The head of the 1 ← 0 band of ⁸⁶Sr¹⁰B

For the ⁴Σ⁻ state of ⁸⁶Sr¹⁰B, with electron spin ignored, let ρ = r/(2.497 Å) > 0 be the scaled bond length and z = 1 − 1/ρ. At rotational quantum number J, in cm⁻¹,

H_J = 0.3015(−d²/dρ² + J(J + 1)/ρ²) + V, V = 148500z² − 99000z³ − 222000z⁴ + 97000z⁵ + 2700000z⁶.

The constant B = 0.3015 belongs to the reduced mass 8.9677 u. V was fitted to CCSD(T)/def2-TZVPP energies from 2.15 to 2.99 Å (rms error 1 cm⁻¹ about its unrounded minimum) and made to keep a single well outside that range; the rounded numbers define H_J.

Its eigenvalues are E(v, J), v = 0, 1, …. The R branch has lines R(J) = E(1, J + 1) − E(0, J). Find a J at which they stop rising and turn back, and prove it. All claims are about this model, not about experiment.

Bounds, including derived ones, are rounded outwards (lower ones down, upper ones up). Widths come from the rounded bounds, not all of which are printed.

An uncertified grid solution has rotational constants B₀ = 0.300425 and B₁ = 0.298267. With m = J + 1 the lines are then near 418.41 + 0.598692m − 0.002158m², highest at J ≈ 137.7. The centrifugal term −4Dm³, with D = 0.3015²/148500 = 6.12×10⁻⁷, moves this to 114.9, and the grid's own lines peak at J = 112. A proof needs opposite signs for

R(112) − R(111) = E(1, 113) − E(1, 112) − E(0, 112) + E(0, 111),
R(113) − R(112) = E(1, 114) − E(1, 113) − E(0, 113) + E(0, 112).

Upper bounds alone decide neither. Sharp lower bounds up to v = 1 need a rough one on v = 2. Sturm's theorem gives V ≥ 117900(z + 0.004)² − 10 on z < 1. This Kratzer potential has the exact levels 117900·1.004²·(1 − g/n²) − 10, with g = 117900/0.3015 = 391044.776 and n = v + ½ + √(g + (J + ½)²). Hence E(2, 111) ≥ 4553.2 (n = 637.698415), E(2, 112) ≥ 4616.4 (n = 637.874713), E(2, 113) ≥ 4680.1 (n = 638.052536) and E(2, 114) ≥ 4744.2 (n = 638.231882).

At J = 113, the 2 functions ρ^(686 + k) exp(−665ρ), k = 0, 1, have Ritz values θ = 3979.912, 4370.037, rounded up. The residuals (H − θᵢ)φᵢ of the Ritz vectors have the Gram matrix

G ≈ [28.04, −9.263; −9.263, 107.1].

The distances to 4680.1 are d = 700.2, 310.1. Lehmann's lower bounds are the eigenvalues of the matrix form of Temple's formula,

θᵢδᵢⱼ − Gᵢⱼ/√(dᵢdⱼ) ≈ [3979.871, 0.020; 0.020, 4369.691],

namely E(0, 113) ≥ 3979.871 and E(1, 113) ≥ 4369.691.

The table's first two rows take their upper bounds from ρ^686 to ρ^687, times exp(−665ρ), and each later row adds one power at either end. Widths of enclosures are relative to 2B = 0.603, the spacing of lines near the band's origin. Bounds that are not printed are kept to 7 decimals. Lehmann's times leave out optimizing the Kratzer potential and the exponents.

lower bounds | width of E(0, 113) | width of E(1, 113) | R(112) − R(111) | R(113) − R(112) | time
Kratzer | 3120% | 8060% | [−68, 68] | [−68, 68] | 200 ms
Lehmann, 2 functions | 6.8% | 57% | [−0.41, 0.40] | [−0.42, 0.49] | 20 ms
Lehmann, 4 functions | 0.017% | 54% | [−0.33, 0.34] | [−0.33, 0.33] | 20 ms
Lehmann, 6 functions | 0.0019% | 0.038% | [0.00287, 0.00342] | [−0.00343, −0.00299] | 30 ms
Lehmann, 8 functions | 1.7×10⁻⁵% | 0.0022% | [0.003109, 0.003135] | [−0.003245, −0.003215] | 30 ms
Lehmann, 10 functions | 1.7×10⁻⁵% | 1.7×10⁻⁵% | [0.0031223, 0.0031227] | [−0.0032293, −0.0032289] | 40 ms

Both signs are first decided with 6 functions. The last row gives

J | E(0, J) | E(1, J + 1) | R(J)
111 | [3851.6144809, 3851.6144810] | [4306.0573573, 4306.0573574] | [454.4428763, 454.4428765]
112 | [3915.4963746, 3915.4963747] | [4369.9423735, 4369.9423736] | [454.4459988, 454.4459990]
113 | [3979.8874646, 3979.8874647] | [4434.3302344, 4434.3302345] | [454.4427697, 454.4427699]

So the R branch of ⁸⁶Sr¹⁰B turns back at J = 112, about 36.0 cm⁻¹ above the band's origin. The rigid estimate 137.7 is 26 lines too late, and the corrected one, 114.9, is 3 lines too late.

Gaps and ratios use the printed bounds unless stated. Intermediate decimals and uncertified values are each rounded from full precision, but the formula for the lines and both estimates of J use the printed constants.